When does the tail 1/r⁴ + 1/r⁶ outside a hard core first bind in the s wave? Pointwise and averaged bounds

Take H = −∇² − g v(r) (ħ = 1, mass ½) in the continuum in three dimensions, with v(r) = 1/r⁴ + 1/r⁶ outside a hard core at r = 1, where the wavefunction vanishes. Bound states with ℓ = 0 appear at g = g₁, g₂, …. Write the radial function at zero energy as f/r, and bound g₁ by iterating from f₀ = 1 − 1/r. Compare the start 1 − 1/r², and the case of ℓ = 1.

Bounds are rounded outwards (lower ones down, upper ones up), and Temple's parameter ρ is rounded down. Errors and gaps come from the printed numbers.

Let h = Gf be the bounded solution of −h″ = v f with h(1) = 0. G has a positive kernel and eigenvalues 1/gⱼ, so g₁ lies between the extremes of f/Gf for any positive f (Collatz–Wielandt). Put fₙ₊₁ = Gfₙ.

v f₀ = 1/r⁴ − 1/r⁵ + 1/r⁶ − 1/r⁷
f₁ = 1/10 − 1/(6r²) + 1/(12r³) − 1/(20r⁴) + 1/(30r⁵)
f₀/f₁ has an interior minimum just above 7.38 at r ≈ 1.6, and has its maximum 1/(1/10) = 10 at r = ∞.
v f₁ = 1/(10r⁴) − 1/(15r⁶) + 1/(12r⁷) − 13/(60r⁸) + 7/(60r⁹) − 1/(20r¹⁰) + 1/(30r¹¹)
f₂ = 961/75600 − 1/(60r²) + 1/(300r⁴) − 1/(360r⁵) + 13/(2520r⁶) − 1/(480r⁷) + 1/(1440r⁸) − 1/(2700r⁹)
f₁/f₂ has an interior minimum just above 7.588 at r ≈ 1.4, and has its maximum (1/10)/(961/75600) = 7560/961 ≈ 7.8668 at r = ∞.
v f₂ = 961/(75600r⁴) − 299/(75600r⁶) − 1/(75r⁸) − 1/(360r⁹) + 107/(12600r¹⁰) − 7/(1440r¹¹) + 59/(10080r¹²) − 53/(21600r¹³) + 1/(1440r¹⁴) − 1/(2700r¹⁵)
f₃ = 153337/92664000 − 961/(453600r²) + 299/(1512000r⁴) + 1/(3150r⁶) + 1/(20160r⁷) − 107/(907200r⁸) + 7/(129600r⁹) − 59/(1108800r¹⁰) + 53/(2851200r¹¹) − 1/(224640r¹²) + 1/(491400r¹³)
f₂/f₃ has an interior minimum just above 7.624 at r ≈ 1.04, and has its maximum (961/75600)/(153337/92664000) = 8245380/1073359 ≈ 7.6818 at r = ∞. Then f₄ is found in the same way, but not written out.

G is symmetric, so aᵢ₊ⱼ = ∫₁^∞ v fᵢ fⱼ dr depends only on i + j, and each aₖ/aₖ₊₁ is a Rayleigh quotient above g₁.
a₀ = 1/3 − 1/2 + 2/5 − 1/3 + 1/7 = 3/70 ≈ 0.04285714
a₁ = 1/30 − 1/40 − 1/75 + 1/40 − 3/70 + 1/24 − 1/54 + 1/120 − 1/330 = 1163/207900 ≈ 0.005594036, a₀/a₁ = 8910/1163 ≈ 7.661221
a₂ = 237283/324324000 ≈ 0.0007316233, a₁/a₂ = 1814280/237283 ≈ 7.646060
a₃ ≈ 0.000095717981, a₂/a₃ ≈ 7.643531
a₄ ≈ 0.000012523568, a₃/a₄ ≈ 7.643028

Temple's inequality needs a number ρ ≤ g₂. Here Tr G = ∫₁^∞ r v (1 − 1/r) dr = 13/60 ≈ 0.21667, so g₁ ≤ a₁/a₂ ≤ 7.647 gives g₂ ≥ 1/(13/60 − 1/7.647) ≥ 11.6. With ρ = 11.6, g₁ ≥ (ρaₖ₊₁ − aₖ)/(ρaₖ₊₂ − aₖ₊₁) if the numerator is positive, and k = 0 gives about 0.0220337/0.00289279. The row for fₙ gives the extremes of fₙ₋₁/fₙ, and then Temple's lower and Rayleigh's upper bound from the unrounded moments up to a₂ₙ, each pair with its relative gap.

iterate | least ratio | greatest | gap/g₁ | Temple | Rayleigh | gap/g₁
f₁ | 7.38 | 10.00 | 34% | 7.616 | 7.6461 | 0.39%
f₂ | 7.588 | 7.87 | 3.7% | 7.64205 | 7.64303 | 0.013%
f₃ | 7.624 | 7.682 | 0.76% | 7.642837 | 7.6428893 | 0.00068%
f₄ | 7.6369 | 7.6512 | 0.19% | 7.6428778 | 7.64288102 | 0.000042%

A validated node count gives 7.642880457 < g₁ < 7.642880458, and g₂ ≈ 30.15. Measured from the middle of that interval, the last step divided the least ratio's error by 3.2 and Rayleigh's by 16. Knowing g₂ ≥ 30.1 would raise Temple's bound at f₂ to 7.642857, and cut its error from 0.011% to 0.00031%.

Starting instead from f₀ = 1 − 1/r²:
v f₀ = 1/r⁴ − 1/r⁸
f₁ = 1/7 − 1/(6r²) + 1/(42r⁶)
f₀/f₁ has its minimum 1/(1/7) = 7 at r = ∞, and has its maximum, from the slopes, 2/(4/21) = 21/2 = 10.5 at r = 1. Indeed f₀ − 7f₁ = z²(1 − z⁴)/6 ≥ 0, with z = 1/r.
v f₁ = 1/(7r⁴) − 1/(42r⁶) − 1/(6r⁸) + 1/(42r¹⁰) + 1/(42r¹²)
f₂ = 3193/166320 − 1/(42r²) + 1/(840r⁴) + 1/(252r⁶) − 1/(3024r⁸) − 1/(4620r¹⁰)
f₁/f₂ has its minimum (1/7)/(3193/166320) = 23760/3193 ≈ 7.4413 at r = ∞, and has its maximum, from the slopes, (4/21)/(248/10395) = 495/62 ≈ 7.9839 at r = 1. Indeed f₁ − (23760/3193)f₂ = z²(1 − z²)(1409 + 221z² − 546z⁴ − 216z⁶)/134106 ≥ 0, with z = 1/r.
a₀ = 1/3 − 1/5 − 1/7 + 1/9 = 32/315 ≈ 0.1015873
a₁ = 1/21 − 1/30 − 1/49 + 4/189 − 1/546 = 1136/85995 ≈ 0.01321007, a₀/a₁ = 546/71 ≈ 7.690141
a₂ = 83264/48243195 ≈ 0.001725922, a₁/a₂ = 39831/5204 ≈ 7.653920
So a₁/a₂ gives g₁ ≤ 7.654, an error of 0.15% instead of 0.042%, and f₁/f₂ lies between 7.44 and 7.99, a gap of 7.2% instead of 3.7%.

For ℓ = 1, the radial function is f/r², −h″ + 2h′/r = v f with h(1) = 0, and aᵢ₊ⱼ = ∫₁^∞ v fᵢ fⱼ dr/r². From f₀ = 1 − 1/r:
v f₀ = 1/r⁴ − 1/r⁵ + 1/r⁶ − 1/r⁷
f₁ = 139/2520 − 1/(10r²) + 1/(18r³) − 1/(28r⁴) + 1/(40r⁵)
f₀/f₁ has an interior minimum just above 13.99 at r ≈ 1.8, and has its maximum, from the slopes, 1/(43/840) = 840/43 ≈ 19.535 at r = 1.
v f₁ = 139/(2520r⁴) − 113/(2520r⁶) + 1/(18r⁷) − 19/(140r⁸) + 29/(360r⁹) − 1/(28r¹⁰) + 1/(40r¹¹)
f₂ = 14617/3880800 − 139/(25200r²) + 113/(70560r⁴) − 1/(720r⁵) + 19/(7560r⁶) − 29/(25200r⁷) + 1/(2464r⁸) − 1/(4320r⁹)
f₁/f₂ has an interior minimum just above 14.39 at r ≈ 2.2, and has its maximum, from the slopes, (43/840)/(13129/3880800) = 198660/13129 ≈ 15.131 at r = 1.
a₀ = 1/5 − 1/3 + 2/7 − 1/4 + 1/9 = 17/1260 ≈ 0.01349206
a₁ = 838703/908107200 ≈ 0.0009235727, a₀/a₁ = 12252240/838703 ≈ 14.60856
a₂ ≈ 0.00006337971, a₁/a₂ ≈ 14.57206
a₃ ≈ 4.351734×10⁻⁶, a₂/a₃ ≈ 14.56424
a₄ ≈ 2.988359×10⁻⁷, a₃/a₄ ≈ 14.56229
Tr G² = 7913/1455300 ≈ 0.0054374 and g₁ ≤ a₁/a₂ ≤ 14.58 allow ρ = 36.9. Temple's quotient at f₂ is about 0.0000971993/(6.67531×10⁻⁶), so the moments give 14.56101 ≤ g₁ ≤ 14.56229, while f₁/f₂ lies between 14.39 and 15.14. These gaps are 0.0088% and 5.2% of the node count's g₁ ≈ 14.562.